A two-dimensional trion with unlike holes: a lower bound from the local energy, built term by term

Particles 1, 2 and 3 move in the xy plane with masses 2, 40 and 1 and charges 1, 1 and −1, and their centre of mass is at rest. The distances of 1 and 2 from 3 are a and b, and from each other u. Throughout, ∇² stands for Σ∇ᵢ²/mᵢ and ∇f·∇g for Σ∇ᵢf·∇ᵢg/mᵢ, summed over the moving particles. E is the ground-state energy. In units with ħ = 1, in which the Coulomb energy of unit charges at unit distance is 1,
  H = −∇²/2 + V, with V = −1/a − 1/b + 1/u.
A large variational calculation gives E ≈ −2.01978 (computed), and the continuum starts at −80/41. The task is to prove a lower bound without a basis set.

The configurations are |a − b| ≤ u ≤ a + b. The cosines of the triangle's angles at 1, 2 and 3 are c₁ = (a² + u² − b²)/(2au), c₂ = (b² + u² − a²)/(2bu) and c = (a² + b² − u²)/(2ab). The lowest state is unique and has no nodes, so it is a function of a, b and u. With Δ = ∇²,
  |∇a|² = 3/2, |∇b|² = 41/40, |∇u|² = 21/40, ∇a·∇b = c, ∇a·∇u = c₁/2, ∇b·∇u = c₂/40, Δa = 3/(2a), Δb = 41/(40b), Δu = 21/(40u).

The local energy of φ = exp(−S) is
  W = Hφ/φ = V + ΔS/2 − |∇S|²/2.
For any state ψ of this form, integration by parts gives ⟨ψ|H − W|ψ⟩ = ∫|∇ψ − ψ∇φ/φ|²/2 ≥ 0, so E ≥ inf W (Barta's inequality). Here S must be finite inside the region. It may have cusps, but no kink across a surface, which would add a delta function to W. W is concave in the coefficients of S, so optimizing them is a convex problem with one constraint for each configuration, and only a few constraints are active. Adding a multiple of f to S changes W at the rate Δf/2 − ∇S·∇f. It can raise the best bound by at most its coefficient times the sum of these rates, weighted by the active constraints' Lagrange multipliers. Limits are for ε → 0⁺. Where W diverges, the constraint is that its leading coefficient is not negative, and the rates are those of that coefficient. The rates use the printed coefficients. Multipliers and optimized values are only computed. The multipliers add up to 1, apart from those where W diverges, and negligible ones are left out. “Proved” means that W ≥ the bound, with its denominators cleared, was verified rigorously for all configurations by Bernstein subdivision. Proved bounds are rounded down, and the gaps and their percentages come from the bounds and E as printed.

Start with S = αa + βb + γu, for which
  W = (3α − 4)/(4a) + (41β − 80)/(80b) + (21γ + 80)/(80u) − 3α²/4 − 41β²/80 − 21γ²/80 − αβc − αγc₁/2 − βγc₂/40.
With γ = 0, β = 1.96 and α = 1.34, E ≥ −6 is proved, which leaves a gap of 4.0 to the computed E.
At the optimum, the active constraints are:
  (1) a = 1/ε + 1, b = 1, u = 1/ε (particle 1 far away, in line on the same side of 3): W → −3α²/4 − αβ − αγ/2 − 41β²/80 + βγ/40 − 21γ²/80 + 41β/80 − 1, multiplier 0.5
  (2) a = 1, b = 1/ε + 1, u = 1/ε (particle 2 far away, in line on the same side of 3): W → −3α²/4 − αβ + αγ/2 − 41β²/80 − βγ/40 − 21γ²/80 + 3α/4 − 1, multiplier 0.5
  (3) a = 1 + ε, b = ε, u = 1 (particle 2 at 3, in line on the same side of 3): εW → 41β/80 − 1, multiplier 6
  (4) a = ε, b = 1 + ε, u = 1 (particle 1 at 3, in line on the same side of 3): εW → 3α/4 − 1, multiplier 4.8
Constraint (1) lies on a = 1/ε + ℓ, b = ℓ, u = 1/ε for some ℓ, where
  W → (41β − 80)/(80ℓ) − 3(α + 2β/3 + γ/3)²/4 − 43(β − γ)²/240.

Each new term comes from a scan of simple ones, with constants sized from the variational wave function. Every candidate in turn is added, with all the coefficients roughly optimized, and one is picked by how much of the gap it closes, with a penalty for a long Δf. The other candidates shown are sampled afterwards, favouring those that gain, but leaving out any that beat it or nearly tie. Pairs of the candidates shown are tried too, though some may be skipped. A pair is kept only if it looks clearly better than those tried that include the term picked and have no tiny coefficient. The search also tries dropping a term that it added earlier, or changing any constant in it. These tries are reported only when they are adopted.

Round 1. About 200 candidates are tried for a term δf, including these:
  f = (a − b)/(5 + u), Δf = 3/(2a(5 + u)) − 41/(40b(5 + u)) − 21(a − b)/(40u(5 + u)²) + (c₂ − 20c₁)/(20(5 + u)²) + 21(a − b)/(20(5 + u)³).
  f = 1/(2 + a + b), Δf = −3/(2a(2 + a + b)²) − 41/(40b(2 + a + b)²) + (101 + 80c)/(20(2 + a + b)³).
  f = (a − b)/(0.5 + u), Δf = 3/(2a(0.5 + u)) − 41/(40b(0.5 + u)) − 21(a − b)/(40u(0.5 + u)²) + (c₂ − 20c₁)/(20(0.5 + u)²) + 21(a − b)/(20(0.5 + u)³).
  f = bu/(b + u), Δf = −(2a²bu − 21b⁴ + 19b³u + 39bu³ − 41u⁴)/(40bu(b + u)³).
  f = ln(5 + a), Δf = 3/(2a(5 + a)) − 3/(2(5 + a)²).
  f = ab/(a + b), Δf = (41a⁴ + 39a³b + 20ab³ − 80abu² + 60b⁴)/(40ab(a + b)³).
  f = au/(a + u), Δf = (21a⁴ + 19a³u − 40ab²u − 20au³ + 60u⁴)/(40au(a + u)³).
The rates are left out, because not all their weighted sums are reliable.
With all the coefficients optimized again:
  f | best δ | bound
  (a − b)/(5 + u) | no gain (meaning under about 1% of what is left to gain)
  1/(2 + a + b) | no gain
  (a − b)/(0.5 + u) | no gain
  bu/(b + u) | 0.41 | −5.6
  ln(5 + a) | 2.5 | −5.6
  ab/(a + b) | 0.34 | −4.8
  au/(a + u) | 0.44 | −5.5
Keep ab/(a + b), so that S = αa + βb + γu + δab/(a + b).
With δ = 0.34, γ = 0.2, β = 1.62 and α = 1.01, E ≥ −4.9 is proved, which leaves a gap of 2.9.
At the optimum, the active constraints are:
  (1) a = 1/ε² + 1/ε, b = 1/ε, u = 1/ε² (both far away, in line on the same side of 3): W → −3α²/4 − αβ − αγ/2 − αδ − 41β²/80 + βγ/40 − 41βδ/40 − 21γ²/80 + γδ/40 − 41δ²/80, multiplier 0.75
  (2) a = 1/ε, b = 1/ε² + 1/ε, u = 1/ε² (both far away, in line on the same side of 3): W → −3α²/4 − αβ + αγ/2 − 3αδ/2 − 41β²/80 − βγ/40 − βδ − 21γ²/80 + γδ/2 − 3δ²/4, multiplier 0.25
  (3) a = 1 + ε, b = ε, u = 1 (particle 2 at 3, in line on the same side of 3): εW → 41β/80 + 41δ/80 − 1, multiplier 4.5
  (4) a = 0.283ε, b = ε, u = 1.283ε (both at 3, in line on opposite sides of 3): the coefficient of 1/ε in W, multiplier 1.3

Round 2. About 200 candidates are tried for a term ηf, including these:
  f = (b − u)/(2 + a), Δf = 41/(40b(2 + a)) − 21/(40u(2 + a)) − 3(b − u)/(2a(2 + a)²) + (c₁ − 2c)/(2 + a)² + 3(b − u)/(2 + a)³.
  f = 1/(1 + a + b), Δf = −3/(2a(1 + a + b)²) − 41/(40b(1 + a + b)²) + (101 + 80c)/(20(1 + a + b)³).
  f = 1/(1 + a + u), Δf = −3/(2a(1 + a + u)²) − 21/(40u(1 + a + u)²) + (81 + 40c₁)/(20(1 + a + u)³).
  f = (b − u)/(0.5 + a), Δf = 41/(40b(0.5 + a)) − 21/(40u(0.5 + a)) − 3(b − u)/(2a(0.5 + a)²) + (c₁ − 2c)/(0.5 + a)² + 3(b − u)/(0.5 + a)³.
  f = u²/(0.5 + u), Δf = 21/(10(0.5 + u)) − 21u/(8(0.5 + u)²) + 21u²/(20(0.5 + u)³).
One more from the sample is left out, because its weighted sum of rates is unreliable.
With all the coefficients optimized again:
  f | rates at (1), (2), (3), (4) | weighted sum | best η | bound
  (b − u)/(2 + a) | 0, 0, 0.17, 0.15 | 0.96 | no gain
  1/(1 + a + b) | 0, 0, −0.13, −3.2 | −4.7 | −0.84 | −3.56
  1/(1 + a + u) | 0, 0, 0, −2.9 | −3.8 | −1.2 | −3.77
  (b − u)/(0.5 + a) | 0, 0, 0.34, 0.62 | 2.3 | no gain
  u²/(0.5 + u) | −0.56, 0.53, 0, 0 | −0.29 | −2.4 | −4.36
Keep 1/(1 + a + b), so that S = αa + βb + γu + δab/(a + b) + η/(1 + a + b).
With η = −0.8, δ = 1.15, γ = 0.9, β = 1.04 and α = 0.33, E ≥ −3.58 is proved, which leaves a gap of 1.6.
At the optimum, the active constraints are:
  (1) a = 0.84, b = 0.14, u = 0.7 (in line on the same side of 3): multiplier 0.49
  (2) a = 0.14, b = 0.85, u = 0.71 (in line on the same side of 3): multiplier 0.33
  (3) a = 0.11, b = 0.12, u = 0.23 (in line on opposite sides of 3): multiplier 0.1
  (4) a = 1/ε² + 1/ε, b = 1/ε, u = 1/ε² (both far away, in line on the same side of 3): W → −3α²/4 − αβ − αγ/2 − αδ − 41β²/80 + βγ/40 − 41βδ/40 − 21γ²/80 + γδ/40 − 41δ²/80, multiplier 0.08

Round 3. About 200 candidates are tried for a term ζf, including these:
  f = a²/(b + u), Δf = 6/(b + u) − 41a²/(40b(b + u)²) − 21a²/(40u(b + u)²) − 2a(2c + c₁)/(b + u)² + a²(31 + c₂)/(10(b + u)³).
  f = bu/(1 + b + u)², Δf = 21b/(40u(1 + b + u)²) + 41u/(40b(1 + b + u)²) + c₂/(20(1 + b + u)²) − b(63 + 2c₂)/(20(1 + b + u)³) − u(123 + 2c₂)/(20(1 + b + u)³) + 3bu(31 + c₂)/(10(1 + b + u)⁴).
  f = ln(5 + u²), Δf = 21/(2(5 + u²)²).
  f = bu/(2 + b + u)², Δf = 21b/(40u(2 + b + u)²) + 41u/(40b(2 + b + u)²) + c₂/(20(2 + b + u)²) − b(63 + 2c₂)/(20(2 + b + u)³) − u(123 + 2c₂)/(20(2 + b + u)³) + 3bu(31 + c₂)/(10(2 + b + u)⁴).
  f = (a − b)²/(0.5 + u), Δf = 3(a − b)/(a(0.5 + u)) − 41(a − b)/(20b(0.5 + u)) + (101 − 80c)/(20(0.5 + u)) − 21(a − b)²/(40u(0.5 + u)²) + (a − b)(c₂ − 20c₁)/(10(0.5 + u)²) + 21(a − b)²/(20(0.5 + u)³).
  f = (b − u)/(0.5 + a).
With all the coefficients optimized again:
  f | rates at (1), (2), (3), (4) | weighted sum | best ζ | bound
  a²/(b + u) | −5.6, 1.4, 9.3, −3.1 | −1.6 | −0.21 | −3.29
  bu/(1 + b + u)² | −0.047, −0.12, 0.17, 0 | −0.046 | no gain
  ln(5 + u²) | −0.0041, 0.22, 0.11, 0 | 0.082 | 2.8 | −3.41
  bu/(2 + b + u)² | 0.011, −0.073, 0.095, 0 | −0.0092 | no gain
  (a − b)²/(0.5 + u) | −3.9, −5.5, 6.1, −0.58 | −3.2 | −0.36 | −2.66
  (b − u)/(0.5 + a) | −0.43, −7.8, 11, 0 | −1.7 | −0.13 | −3.37
Keep (a − b)²/(0.5 + u), so that S = αa + βb + γu + δab/(a + b) + η/(1 + a + b) + ζ(a − b)²/(0.5 + u).
With ζ = −0.36, η = −0.53, δ = 0.07, γ = 0.4, β = 1.42 and α = 0.74, E ≥ −2.68 is proved, which leaves a gap of 0.66.
At the optimum, the active constraints are:
  (1) a = 0.67, b = 0.16, u = 0.61 (61° apart as seen from 3): multiplier 0.64
  (2) a = 0.14, b = 0.58, u = 0.54 (67° apart as seen from 3): multiplier 0.16
  (3) a = 1.03/ε, b = 1.1/ε, u = 0.13/ε (both far away, 6° apart as seen from 3): multiplier 0.1
  (4) a = 1/ε², b = 1/ε, u = 1/ε² + 1/ε (both far away, in line on opposite sides of 3): multiplier 0.06
  (5) a = 1/ε, b = 1/ε² + 1/ε, u = 1/ε² (both far away, in line on the same side of 3): multiplier 0.04
  (6) a = ε², b = ε + ε², u = ε (both at 3, in line on the same side of 3): ε²W → 3α/4 + 3δ/4 − 3η/4 − 1, multiplier 0.45

Round 4. The term ab/(a + b) now adds little, as the others alone can reach −2.66.
Drop it, so that S = αa + βb + γu + η/(1 + a + b) + ζ(a − b)²/(0.5 + u).
With ζ = −0.38, η = −0.6, γ = 0.3, β = 1.44 and α = 0.75, E ≥ −2.68 is proved, which leaves a gap of 0.66.
At the optimum, the active constraints are:
  (1) a = 0.68, b = 0.17, u = 0.61 (59° apart as seen from 3): multiplier 0.71
  (2) a = 0.13, b = 0.6, u = 0.55 (62° apart as seen from 3): multiplier 0.12
  (3) a = 1.03/ε, b = 1.1/ε, u = 0.13/ε (both far away, 6° apart as seen from 3): multiplier 0.11
  (4) a = 1/ε², b = 1/ε, u = 1/ε² + 1/ε (both far away, in line on opposite sides of 3): W → −3α²/4 + αβ − αγ/2 − 9αζ/2 − 41β²/80 − βγ/40 + 163βζ/40 − 21γ²/80 − 17γζ/40 − 669ζ²/80, multiplier 0.06
  (5) a = ε², b = ε + ε², u = ε (both at 3, in line on the same side of 3): ε²W → 3α/4 − 3η/4 − 1, multiplier 0.57

Round 5. About 200 candidates are tried for a term δf, including these:
  f = ln(5 + u²).
  f = a/(1 + b + u), Δf = 3/(2a(1 + b + u)) − (2c + c₁)/(1 + b + u)² − 41a/(40b(1 + b + u)²) − 21a/(40u(1 + b + u)²) + a(31 + c₂)/(10(1 + b + u)³).
  f = (b − u)²/(0.5 + a), Δf = 41(b − u)/(20b(0.5 + a)) − 21(b − u)/(20u(0.5 + a)) + (31 − c₂)/(10(0.5 + a)) − 3(b − u)²/(2a(0.5 + a)²) + 2(b − u)(c₁ − 2c)/(0.5 + a)² + 3(b − u)²/(0.5 + a)³.
  f = a²/(b + u).
  f = (u − a)/(1 + a + u), Δf = −3/(2a(1 + a + u)) + 21/(40u(1 + a + u)) − 3(u − a)/(2a(1 + a + u)²) − 21(u − a)/(40u(1 + a + u)²) + 39/(20(1 + a + u)²) + (81 + 40c₁)(u − a)/(20(1 + a + u)³).
  f = (u − a)/(3 + a + u), Δf = −3/(2a(3 + a + u)) + 21/(40u(3 + a + u)) − 3(u − a)/(2a(3 + a + u)²) − 21(u − a)/(40u(3 + a + u)²) + 39/(20(3 + a + u)²) + (81 + 40c₁)(u − a)/(20(3 + a + u)³).
  f = ln(0.2 − a + b + u), Δf = −3/(2a(0.2 − a + b + u)) + 41/(40b(0.2 − a + b + u)) + 21/(40u(0.2 − a + b + u)) − (61 − 40c − 20c₁ + c₂)/(20(0.2 − a + b + u)²).
With all the coefficients optimized again:
  f | rates at (1), (2), (3), (4), (5) | weighted sum | best δ | bound
  ln(5 + u²) | 0.076, 0.18, 0, 0, 0 | 0.076 | 2.2 | −2.55
  a/(1 + b + u) | −0.814, 1.49, 0, 0, 0.75 | 0.028 | no gain
  (b − u)²/(0.5 + a) | 1.1, 2.0, −1.9, 1.9, 0 | 0.93 | 0.049 | −2.64
  a²/(b + u) | −1.0, 2.0, −2.9, 6.4, 0 | −0.41 | no gain
  (u − a)/(1 + a + u) | 0.56, −1.7, 0, 0, −0.75 | −0.23 | −0.15 | −2.63
  (u − a)/(3 + a + u) | 0.26, −0.80, 0, 0, −0.25 | −0.054 | −0.28 | −2.66
  ln(0.2 − a + b + u) | −0.30, −4.0, 0, 0, −3.8 | −2.9 | no gain
Keep ln(5 + u²), so that S = αa + βb + γu + η/(1 + a + b) + ζ(a − b)²/(0.5 + u) + δ ln(5 + u²).
With δ = 2, ζ = −0.386, η = −0.62, γ = −0.05, β = 1.38 and α = 0.72, E ≥ −2.57 is proved, which leaves a gap of 0.55.
At the optimum, the active constraints are:
  (1) a = 0.62, b = 0.13, u = 0.57 (62° apart as seen from 3): multiplier 0.42
  (2) a = 2.08, b = 0.33, u = 2.03 (77° apart as seen from 3): multiplier 0.24
  (3) a = 1.004/ε, b = 1.07/ε, u = 0.074/ε (both far away, 2° apart as seen from 3): multiplier 0.15
  (4) a = 1/ε², b = 1/ε, u = 1/ε² + 1/ε (both far away, in line on opposite sides of 3): W → −3α²/4 + αβ − αγ/2 − 9αζ/2 − 41β²/80 − βγ/40 + 163βζ/40 − 21γ²/80 − 17γζ/40 − 669ζ²/80, multiplier 0.11
  (5) a = 0.06, b = 0.44, u = 0.38 (in line on the same side of 3): multiplier 0.08

Round 6. About 190 candidates are tried for a term κf, including these:
  f = ln(1 + a + b + u), Δf = 3/(2a(1 + a + b + u)) + 41/(40b(1 + a + b + u)) + 21/(40u(1 + a + b + u)) − (61 + 40c + 20c₁ + c₂)/(20(1 + a + b + u)²).
  f = a(b − u)/(5 + b + u).
  f = (b − u)²/(2 + b + u)³, Δf = 41(b − u)/(20b(2 + b + u)³) − 21(b − u)/(20u(2 + b + u)³) + (31 − c₂)/(10(2 + b + u)³) − 123(b − u)²/(40b(2 + b + u)⁴) − 63(b − u)²/(40u(2 + b + u)⁴) − 6(b − u)/(2 + b + u)⁴ + 3(31 + c₂)(b − u)²/(5(2 + b + u)⁵).
  f = b/(10 + a + u), Δf = 41/(40b(10 + a + u)) − (40c + c₂)/(20(10 + a + u)²) − 3b/(2a(10 + a + u)²) − 21b/(40u(10 + a + u)²) + b(81 + 40c₁)/(20(10 + a + u)³).
With all the coefficients optimized again:
  f | rates at (1), (2), (3), (4), (5) | weighted sum | best κ | bound
  ln(1 + a + b + u) | −0.090, −0.44, 0, 0, 4.2 | 0.19 | 1.1 | −2.43
  a(b − u)/(5 + b + u) | 0.26, 0.11, −3.4, −6.6, 0.32 | −1.1 | −0.018 | −2.54
  (b − u)²/(2 + b + u)³ | 0.021, 0.075, 0, 0, 0.050 | 0.031 | 0.35 | −2.54
  b/(10 + a + u) | 0.15, −0.035, 0, 0, −0.20 | 0.039 | 3.3 | −2.50
Keep ln(1 + a + b + u), so that S = αa + βb + γu + η/(1 + a + b) + ζ(a − b)²/(0.5 + u) + δ ln(5 + u²) + κ ln(1 + a + b + u).
With κ = 1, δ = 2.7, ζ = −0.375, η = 0.25, γ = −0.8, β = 1.23 and α = 0.59, E ≥ −2.44 is proved, which leaves a gap of 0.42.

In all, S = 0.59a + 1.23b − 0.8u + 0.25/(1 + a + b) − 0.375(a − b)²/(0.5 + u) + 2.7 ln(5 + u²) + ln(1 + a + b + u)
gives E ≥ −2.44. The gap is 11% of the first one, and 610% of the binding energy. Optimized, all the terms give −2.43, and leaving out one that was added earlier would give:
  without 1/(1 + a + b): −2.44
  without (a − b)²/(0.5 + u): −5.9
  without ln(5 + u²): −2.62